Sturmian bounds for He₄H₂⁹⁺ as a piece of the triangular lattice

Nuclei 1–6, of charges 1, 1, 2, 2, 2, 2, are fixed in the xy plane at (0,2), (2,2), (3,1), (3,3), (4,0) and (4,4), with x in units of 0.4 and y in units of 0.4√3. An electron in ℝ³, at distances r₁, …, r₆ from them, has H = −½Δ − 1/r₁ − 1/r₂ − 2/r₃ − 2/r₄ − 2/r₅ − 2/r₆ in atomic units. We enclose its ground energy E.

Bounds are rounded outwards (lower ones down, upper ones up), and the ratios Mv/v up for E's lower bound and down for its upper one. Gaps and percentages of −E come from the printed bounds.

The point group C₂v makes the sites within {3,4} and {5,6} equivalent. The table gives the distances Rᵢⱼ, the potential of the other charges Zⱼ, and ⟨H⟩ (rounded up) in each nucleus's own 1s orbital. Distances, overlaps and matrices are shown rounded, but used unrounded.
site | to 1 | to 2 | to 3 | to 4 | to 5 | to 6 | Σ Zⱼ/Rᵢⱼ | 1s energy
1 | 0 | 0.8 | 1.39 | 1.39 | 2.12 | 2.12 | 6.03 | −5.55
2 | 0.8 | 0 | 0.8 | 0.8 | 1.6 | 1.6 | 8.75 | −6.71
3 | 1.39 | 0.8 | 0 | 1.39 | 0.8 | 2.12 | 6.86 | −8.42
5 | 2.12 | 1.6 | 0.8 | 2.12 | 0 | 2.77 | 5.26 | −6.99
Site 3 gives E ≤ −8.42, and merging all 10 units of charge gives E ≥ −50.

In the inner product of −½Δ + k²/2, k/rᵢ = Σₙ Pᵢₙ/n, where Pᵢₙ projects on the n² Sturmians of shell n about site i (hydrogen orbitals, all with exponent k). So H ≥ −k²/2 exactly when K = Σ ZᵢPᵢₙ/n is at most k (Birman–Schwinger). Past shell N, replacing 1/n by 1/(N+1) raises K and gives a lower bound on E, while replacing it by 0 gives an upper bound. As Σₙ Pᵢₙ = 1, either leaves a finite matrix.

For N = 1, K ≤ 5 + ½Σ ZᵢPᵢ₁, and that sum's nonzero eigenvalues are those of Mᵢⱼ = S(Rᵢⱼ)Zⱼ, with the overlap S(R) = (1+kR)e^(−kR). For a positive v, the top one lies between the least and greatest (Mv)ᵢ/vᵢ (Collatz–Wielandt). At k = 6.1, S(0.8) = 0.045, S(1.39) = 0.0020, S(1.6) = 0.00062 and the rest are under 0.0005. Here are M, with its columns summed over equivalent sites, and a v:
M | 1 | 2 | 3,4 | 5,6 | v | Mv/v
1 | 1 | 0.045 | 0.008 | <0.001 | 1 | 1.053
2 | 0.045 | 1 | 0.179 | 0.002 | 1 | 1.226
3 | 0.002 | 0.045 | 2.004 | 0.089 | 1 | 2.141
5 | <0.001 | 0.001 | 0.089 | 2.000 | 1 | 2.091
So K ≤ 5 + 2.141/2 ≤ 6.1, and E ≥ −18.605.
For the upper bound, K ≥ Σ ZᵢPᵢ₁. At k = 2.9, S(0.8) = 0.326, S(1.39) = 0.090, S(1.6) = 0.054, S(2.12) = 0.015 and S(2.77) = 0.0029. Here are M, with its columns summed over equivalent sites, and a v:
M | 1 | 2 | 3,4 | 5,6 | v | Mv/v
1 | 1 | 0.326 | 0.361 | 0.062 | 1 | 3.607
2 | 0.326 | 1 | 1.305 | 0.218 | 3 | 3.066
3 | 0.090 | 0.326 | 2.180 | 0.683 | 4 | 2.960
5 | 0.015 | 0.054 | 0.683 | 2.006 | 3 | 2.976
So K reaches 2.960 ≥ 2.9, and E ≤ −4.205.

More shells, with k tuned, give these bounds in interval arithmetic. Only functions invariant under C₂v are needed, as the ground state is positive.
N | functions | tail 10/(N+1) | lower | upper | gap/(−E) | time
1 | 4 | 5 | −18.3 | −4.3 | 153% | 40 ms
2 | 14 | 10/3 | −12.0 | −5.9 | 67% | 30 ms
3 | 34 | 5/2 | −10.1 | −7.3 | 31% | 40 ms
4 | 66 | 2 | −9.50 | −8.28 | 13% | 40 ms
6 | 180 | 10/7 | −9.23 | −8.94 | 3.2% | 70 ms
8 | 380 | 10/9 | −9.176 | −9.077 | 1.1% | 0.2 s
12 | 1134 | 10/13 | −9.154 | −9.126 | 0.31% | 2.2 s
14 | 1736 | 2/3 | −9.151 | −9.132 | 0.21% | 5.3 s
From N = 8 to 14 the gap falls like N^−2.9. The upper bound passes site 3's −8.42 by N = 6. An uncertified Ritz calculation in 330 Gaussians gives −9.144.

A cut only misprices the weight beyond it. Here, uncertified, are the N = 14 trial state's weights ⟨Pᵢₙ⟩ in percent, the Gaussians' ⟨1/rᵢ⟩ = −∂E/∂Zᵢ, and the same derivative of the N = 2 lower bound.
site | n=1 | 2 | 3 | 4 | 5 | 6 | n>6 | ⟨1/rᵢ⟩ | at N=2
1 | 2.0 | 11.4 | 29.5 | 31.7 | 13.1 | 5.0 | 7.3 | 0.805 | 1.41
2 | 25.9 | 36.3 | 22.5 | 10.4 | 2.0 | 0.9 | 2.0 | 1.49 | 1.59
3 | 32.1 | 22.6 | 19.0 | 13.4 | 6.8 | 2.7 | 3.4 | 1.51 | 2.35
5 | 5.7 | 12.5 | 20.6 | 20.3 | 15.4 | 11.4 | 14.1 | 0.830 | 2.03
So ⟨−½Δ⟩ ≈ −9.144 + 0.805 + 1.49 + 4×1.51 + 4×0.830 ≈ 2.5. Cutting only some sites from 8 shells to 2 drops the lower bound from −9.176 to −10.31 for {5,6} (12% of −E), −9.661 for {3,4} (5.3%), −9.392 for {1} (2.4%) and −9.238 for {2} (0.68%).